Rydberg blockade on a king's graph with vacancies (37 atoms), at detuning Δ = 1.5

37 atoms sit on a square grid of spacing 1 (dots are empty):
  1  2  .  3  4  .  .
  5  .  6  7  .  8  9
 10  . 11 12 13  . 14
 15 16  . 17 18 19 20
  . 21 22 23  . 24 25
 26 27 28 29 30 31 32
 33 34 35  .  . 36 37
A radius of 1.6 blockades 87 pairs. No such pair may be doubly excited. In units of half the Rabi frequency, H = −Σ σˣᵢ − Δk on the allowed configurations, where k counts excited atoms and Δ = 1.5. Bound the lowest energy E₀.

Bounds, including those on Hψ/ψ, ⟨k⟩ and the cliques' levels, are rounded outwards (lower ones down, upper ones up). Widths come from the printed bounds.

Keeping the blockade only inside the cliques {1,2,5}, {3,4}, {6,7,11,12}, {8,9,14}, {10,15,16}, {13,17,18}, {19,20,24,25}, {21,22,28}, {23,29,30}, {26,27,33,34}, {31,32,36,37}, {35} enlarges the space, which can only lower the energy. Each clique is then a superatom whose drive grows as √size, with lowest level −(1.5 + √(2.25 + 4×4))/2 > −2.887, −(1.5 + √(2.25 + 4×3))/2 > −2.638, −(1.5 + √(2.25 + 4×2))/2 > −2.351 and −(1.5 + √(2.25 + 4×1))/2 = −2, so E₀ ≥ −4×2.887 − 6×2.638 − 2.351 − 2 = −31.727. Keeping it inside the larger parts {1…18} and {19…37}, with 1613 and 1177 states, certified diagonalization gives E₀ ≥ −14.266 − 13.814 = −28.08.

Off-diagonal elements are ≤ 0, so E₀ ≥ min Hψ/ψ for any ψ > 0 (Barta). The N(k) configurations with k excitations leave at most F(k) atoms free to be excited. Take ψ = 0.88ᵏ. Then Hψ/ψ (last column) is lowest for an excited set that leaves the most free:
k | N | such a set | F | −k/0.88 − 1.5k − 0.88F ≥
0 | 1 | {} | 37 | −32.56
1 | 37 | {1} | 34 | −32.56
2 | 579 | {1,9} | 31 | −32.56
3 | 5031 | {1,4,9} | 28 | −32.55
4 | 26,803 | {1,4,6,9} | 25 | −32.55
5 | 91,253 | {1,4,6,9,10} | 22 | −32.55
6 | 200,771 | {1,9,10,21,33,35} | 19 | −32.54
7 | 282,412 | {1,4,9,10,21,33,35} | 16 | −32.54
8 | 246,211 | {1,4,6,9,10,21,33,35} | 13 | −32.54
9 | 126,391 | {1,3,9,10,11,13,21,33,35} | 9 | −31.65
10 | 35,901 | {1,3,9,10,11,13,21,23,33,35} | 7 | −32.53
11 | 5400 | {1,3,9,10,11,13,20,21,23,33,35} | 4 | −32.52
12 | 350 | {1,3,8,10,11,18,20,21,30,32,33,35} | 0 | −31.64
So this ψ gives E₀ ≥ −32.56. From above, ψ = 0.95ᵏ weights the rows by N×0.9025ᵏ ≈ 1, 33.4, 472, 3698, 17,782, 54,637, 108,489, 137,725, 108,364, 50,204, 12,870, 1747, 102. The unrounded weights give ⟨k⟩ ≥ 6.932, so E₀ ≤ −(1.5 + 2/0.95)⟨k⟩ ≤ −24.99.

Now let ψ be any function of k. Barta gives E₀ ≥ −32.3 if every ratio r(k) = ψ(k+1)/ψ(k) has F(k)r(k) ≤ 32.3 − 1.5k − k/r(k−1). Rounding each down:
  r(0) = 32.3/37 → 0.8729
  r(1) = (32.3 − 1.5 − 1/0.8729)/34 → 0.8721
  r(2) = (32.3 − 3 − 2/0.8721)/31 → 0.8711
  r(3) = (32.3 − 4.5 − 3/0.8711)/28 → 0.8698
  r(4) = (32.3 − 6 − 4/0.8698)/25 → 0.868
  r(5) = (32.3 − 7.5 − 5/0.868)/22 → 0.8654
  r(6) = (32.3 − 9 − 6/0.8654)/19 → 0.8614
  r(7) = (32.3 − 10.5 − 7/0.8614)/16 → 0.8546
  r(8) = (32.3 − 12 − 8/0.8546)/13 → 0.8414
  r(9) = (32.3 − 13.5 − 9/0.8414)/9 → 0.9003
  r(10) = (32.3 − 15 − 10/0.9003)/7 → 0.8846
  r(11) = (32.3 − 16.5 − 11/0.8846)/4 → 0.8412
and finally 32.3 − 18 − 12/0.8412 ≈ 0.035 ≥ 0. This is a tridiagonal eigenproblem with squared off-diagonals (k+1)F(k) = 37, 68, 93, 112, 125, 132, 133, 128, 117, 90, 77, 48. Rayleigh's upper bound replaces F(k) by its mean (k+1)N(k+1)/N(k), giving 37, 62.6, 78.2, 85.2, 85.1, 79.2, 68.9, 55.8, 41.6, 28.4, 18.2, 9.33.

Barta's and Rayleigh's bounds, each optimized separately, with parameters counted after symmetry and widths relative to the 7.1 that driving provably gains below −18:
  ψ(k), from the two tridiagonal eigenvalues (12 parameters): [−32.30, −25.10], 101%
The larger parts do better from below, and narrow that to [−28.08, −25.10], 42%.

Elsewhere ψ(k) gives [−7.97, −7.28] at Δ = −4, [−21.33, −16.77] at Δ = 0, [−36.71, −29.08] at Δ = 2 and [−242.35, −240.46] at Δ = 20. For large Δ the ends approach −12Δ − 48/Δ and −12Δ − 9.33/Δ.